A ground-state bootstrap for a spin-½ chain with XYY and XZ terms

Each site n ∈ ℤ has a spin ½, with Pauli matrices Xₙ, Yₙ, Zₙ, and

H = Σₙ [XₙYₙ₊₁Yₙ₊₂ − XₙZₙ₊₁].

Without a trial state, bound ⟨XₙZₙ₊₂⟩ and the energy per site, e, in every translation-invariant ground state.

Bounds are rounded outwards (lower ones down, upper ones up). Widths and percentages come from the printed bounds.

A ground state is stationary and no local operator A can lower its energy, so ⟨[H, A]⟩ = 0 and ⟨A†[H, A]⟩ ≥ 0. Here

[H, Xₙ] = 2i(−Xₙ₋₁Yₙ − Xₙ₋₂Yₙ₋₁Zₙ − Xₙ₋₁ZₙYₙ₊₁),
[H, Yₙ] = 2i(Xₙ₋₁Xₙ − ZₙZₙ₊₁ + ZₙYₙ₊₁Yₙ₊₂),
[H, Zₙ] = 2i(YₙZₙ₊₁ + Xₙ₋₂Yₙ₋₁Xₙ + Xₙ₋₁XₙYₙ₊₁ − YₙYₙ₊₁Yₙ₊₂).

A semidefinite program over locally translation-invariant density matrices on four spins gives only ⟨XₙZₙ₊₂⟩ ≥ −1. Each line adds one equation, or the real part of one inequality, rescaled and with its strings translated to the origin. It was picked for its gain and brevity, from up to 12 violated ones tried at that step. Its value at the previous optimum and the program's new bound follow.
- A = Y₁X₂: ⟨X₁Z₃ − X₁X₂X₃⟩ = 0 (was −1.00), and now ⟨XₙZₙ₊₂⟩ ≥ −0.637.
- A = X₂ + 2iX₁Y₂ + 2iY₁X₂: ⟨2X₁X₂ − 17X₁Z₂ + 2Z₁Z₂ − 8X₁Z₃ − 8X₁X₂X₃ + 18X₁Y₂Y₃ − 4X₁Z₂X₃ − 2Z₁Y₂Y₃⟩ ≤ −4 (was 10.18), and now ⟨XₙZₙ₊₂⟩ ≥ −0.534.
- A = Y₁Z₂: ⟨Z₁ − X₁X₃ − X₁X₂Z₃ − Y₁Y₂Z₃ + Y₁Y₂Y₃Y₄⟩ = 0 (was 0.39), and now ⟨XₙZₙ₊₂⟩ ≥ −0.525.
- A = Y₁Z₂X₃: ⟨Z₁X₃ − Z₁X₂Z₃ − X₁X₃X₄ − X₁X₂Z₃X₄⟩ = 0 (was 0.21), and now ⟨XₙZₙ₊₂⟩ ≥ −0.522.

Starting afresh from ⟨XₙZₙ₊₂⟩ ≤ 1:
- A = Y₁X₂: ⟨X₁Z₃ − X₁X₂X₃⟩ = 0 (was 1.00), and now ⟨XₙZₙ₊₂⟩ ≤ 0.637.
- A = Z₂ − 2iX₁Y₂ + 2iY₁X₂: ⟨4X₁ + 17X₁Z₂ − 12X₁Z₃ − 8X₁X₂X₃ − 19X₁Y₂Y₃ − 4X₁Z₂Z₃ + 4X₁Y₃Y₄⟩ ≥ 0 (was −14.07), and now ⟨XₙZₙ₊₂⟩ ≤ 0.563.
- A = Y₁: ⟨X₁X₂ − Z₁Z₂ + Z₁Y₂Y₃⟩ = 0 (was 0.34), and now ⟨XₙZₙ₊₂⟩ ≤ 0.555.
- A = X₂ + 2iX₁Y₂ − 2iY₁X₂: ⟨2X₁X₂ + 17X₁Z₂ + 2Z₁Z₂ − 8X₁Z₃ − 8X₁X₂X₃ − 18X₁Y₂Y₃ + 4X₁Z₂X₃ − 2Z₁Y₂Y₃⟩ ≥ 4 (was 2.92), and now ⟨XₙZₙ₊₂⟩ ≤ 0.548.

Starting afresh from e ≤ 1.065:
- A = Y₁ − 2iZ₁ − 2Y₁Z₂: ⟨4X₁ − 4Z₁ − 18X₁Z₂ + 4Y₁Y₂ + 21X₁Y₂Y₃ − 8X₁Z₂X₃ + 4X₁Z₂Z₃⟩ ≤ −8 (was 28.44), and now e ≤ 0.190.
- A = 2Y₁ − Y₁X₂ + 2iZ₁Z₂: ⟨2X₁ + 19X₁Z₂ − 11X₁Y₂Y₃ − 4X₁Z₂X₃ − 2X₁Z₂Z₃ − 2X₁Y₂Z₃Y₄ + 2X₁Z₂Y₃Y₄⟩ ≥ 8 (was −10.00), and now e ≤ −0.284.
- A = 2Y₁ + Y₁X₂ + 2iZ₁Z₂: ⟨2X₁ − 15X₁Z₂ + 15X₁Y₂Y₃ − 4X₁Z₂X₃ − 2X₁Z₂Z₃ − 2X₁Y₂Z₃Y₄ + 2X₁Z₂Y₃Y₄⟩ ≤ −8 (was −2.74), and now e ≤ −0.410.

The state may be averaged over complex conjugation and over the Pauli strings that commute with H, which settles many equations. With the remaining ones that fit the window (for single strings A within it), and the inequalities of all A on k adjacent spins, the bounds are as follows. Widths are those of e, relative to the estimate |e| ≈ 1.01626 from the trial state below.

spins | k | equations | ⟨XₙZₙ₊₂⟩ | e | width / |e| | time
3 | 1 | 2 | −0.708 to 0.708 | −1.344 to 0.001 | 132% | 0.07 s
4 | 2 | 8 | −0.487 to 0.505 | −1.057 to −0.511 | 54% | 0.1 s
5 | 3 | 32 | −0.186 to 0.231 | −1.0277 to −0.800 | 22% | 1 s
6 | 3 | 129 | −0.124 to 0.186 | −1.026 to −0.825 | 20% | 21 s

A matrix-product state of bond dimension 32 has ⟨XₙZₙ₊₂⟩ = 0.0759 and proves e ≤ −1.01626. On five spins:

conditions | ⟨XₙZₙ₊₂⟩
equations only | −0.511 to 0.511
equations, k = 1 | −0.506 to 0.511
equations, k = 2 | −0.409 to 0.441
equations, k = 3 | −0.186 to 0.231
e ≤ −1.01626 only | −0.019 to 0.221
equations, k = 3, e ≤ −1.01626 | 0.050 to 0.152

The interval from commutators, of width 0.417, is 1.7 times wider than the one from the trial energy, of width 0.240. On five spins positivity alone gives e ≥ −1.0290, and commutators raise that to −1.0277, closing about 10% of its gap to −1.01626. Without a trial state, the best bounds are −0.124 ≤ ⟨XₙZₙ₊₂⟩ ≤ 0.186 and −1.026 ≤ e ≤ −0.825. They come from the first table's row for six spins. The programs' certificates are not printed.